Density-matrix conditions for [6]radialene in the Pariser–Parr–Pople model

The molecule is C₁₂H₁₂, with the SMILES C=C1C(=C)C(=C)C(=C)C(=C)C1=C. Its 12 carbons, numbered in that order, have one π orbital each, and the 12 bonds are 1–2–3–4, 5–6, 7–8, 9–10, 11–12, 2–11, 3–5, 5–7, 7–9 and 9–11. The Hamiltonian is H = −Σ tᵢⱼhᵢⱼ + U Σ nᵢ↑nᵢ↓ + Σ Vᵢⱼ(nᵢ − 1)(nⱼ − 1), where hᵢⱼ = Σσ (c†ᵢσ cⱼσ + h.c.) hops along a bond. The hopping tᵢⱼ is 2.2 eV on 2–3, 2–11, 3–5, 5–7, 7–9 and 9–11, and 2.6 eV on the other bonds, with U = 11.26 eV. The geometry is idealized as flat, with bonds of 1.4 Å, regular rings and radial bonds from the rings. The last sum has each pair of atoms once. At r Å apart, Vᵢⱼ is Ohno's form U/√(1 + (Ur/14.4)²) rounded to 0.01 eV, which at the shortest distances gives 7.59 eV at 1.40 Å, 5.25 eV at 2.425 Å and 4.68 eV at 2.80 Å.

We bound E₀, the lowest energy of this finite lattice model with 12 π electrons and any spin, by minimizing ⟨H⟩ under conditions that every two-electron density matrix obeys. The dual solutions are verified in interval arithmetic.

Bounds are rounded outwards (lower ones down, upper ones up). Gaps, gains and their percentages come from the printed numbers.

The Hückel levels are ±5.606, ±3.923 (twice), ±1.723 (twice) and ±1.206 eV, so 12 free electrons close a shell below a gap of 2.412 eV. The best determinant found gives E₀ ≤ −24.2607 eV and a Lanczos vector of spin 0 over 853,776 determinants gives E₀ ≤ −26.1667 eV, a correlation energy of 1.9060 eV.

Averaged over spin rotations and the 12 permutations of the atoms that preserve H, the one- and two-electron density matrices have 532 distinct entries, which fix ⟨H⟩ and are tied by ⟨Σnᵢ⟩ = 12 and ⟨c†c(Σnᵢ − 12)⟩ = 0. Condition D asks for ⟨A†A⟩ ≥ 0 for every combination A of products cc, which gives blocks of 78 singlet and 66 triplet pairs. Alone, it lets all 66 electron pairs take the ground state of two electrons with the one-body terms divided by 11, after the products of charges are expanded. That energy is at least −6.8359 eV for a singlet and −6.8044 eV for a triplet, so E₀ ≥ 316.17 + 66×(−6.8359) = −134.9994 eV. This puts 5.24 electrons in one orbital.

Q does the same for c†c†, and G for c†c less a constant, with 144 charge and 144 spin operators. T1 and T2 ask for ⟨A†A + AA†⟩ ≥ 0 with A made of ccc or of c†cc, in which three-electron terms cancel. Here their terms lie on at most two atoms or on one of the 18 connected triples. Symmetry splits the blocks further.

conditions | largest block | seconds | E₀ ≥ | gap/correlation energy
DQ | 26 | 1.2 | −99.691 | 3858%
DG | 40 | 5.3 | −26.410 | 13%
DQG | 40 | 6.2 | −26.3795 | 11%
DQG + T1 | 45 | 7.3 | −26.3589 | 10%
DQG + T2 terms within a bond | 40 | 6.4 | −26.3795 | 11%
DQG + T2 terms on any two atoms | 112 | 10 | −26.3328 | 8.7%
DQG + T1 + T2 | 139 | 16 | −26.2896 | 6.4%

The optima found violate the missing conditions by these lowest eigenvalues, for A with a unit vector of coefficients over distinct products of spin orbitals.

optimum | Q (singlet, triplet) | G (charge, spin) | T1 (spin ½, 3/2) | T2 (spin ½, 3/2)
D | −3.1, −3.0 | −19, −26 | −2.8, −1.4 | −12, −12
DQ | imposed | −5.0, −3.7 | −0.50, −0.50 | −5.0, −2.4
DG | −0.029, −0.0051 | imposed | −0.0099, −0.0026 | −0.012, −0.0049
DQG | imposed | imposed | −0.0020, −0.00049 | −0.0074, −0.0038
DQG + T1 | imposed | imposed | imposed | −0.0073, −0.0029

A most violated T2 operator at the DQG optimum has 0%, 85% and 15% of its weight on one, two and three atoms. Of the 0.0899 eV that T1 and T2 gain together, T1 alone brings 23% and T2 within bonds 0%. Taking one block out of DQG lowers its unrounded bound (in eV) by 51.050 for G's charge block, 0.331 for G's spin block, 0.023 for D's singlets, 0.023 for Q's singlets, 0.004 for D's triplets and 0.004 for Q's triplets. Some of the uncertified optimal moments compare with the symmetry-averaged trial state's as follows.

moment | DQ | DQG | all five | trial state
⟨n₁↑n₁↓⟩ | 0.000 | 0.161 | 0.163 | 0.166
⟨n₂↑n₂↓⟩ | 0.000 | 0.186 | 0.192 | 0.193
⟨h₁₂⟩ | 0.000 | 1.674 | 1.682 | 1.706
⟨h₂₃⟩ | 0.000 | 0.612 | 0.608 | 0.586
⟨S₁·S₂⟩ | 0.000 | −0.406 | −0.403 | −0.408
⟨S₂·S₃⟩ | 0.000 | −0.070 | −0.062 | −0.053
natural occupation 5 | 1.000 | 1.906 | 1.905 | 1.917
natural occupation 6 | 1.000 | 1.878 | 1.881 | 1.897
natural occupation 7 | 1.000 | 0.122 | 0.120 | 0.103
natural occupation 8 | 1.000 | 0.094 | 0.094 | 0.083

As the electron number N varies, the first three rungs give these lower bounds.

N | best determinant | trial spin | E₀ ≤ | DQ | DG | DQG | last gap/correlation energy
10 | −23.270 | 0 | −24.775 | −70.337 | −25.723 | −25.456 | 45%
11 | −25.614 | 1/2 | −27.346 | −87.038 | −28.628 | −28.301 | 55%
12 | −24.2607 | 0 | −26.1667 | −99.691 | −26.410 | −26.3795 | 11%
13 | −14.354 | 1/2 | −16.086 | −75.778 | −17.553 | −17.041 | 55%
14 | −0.750 | 0 | −2.255 | −47.817 | −3.643 | −2.936 | 45%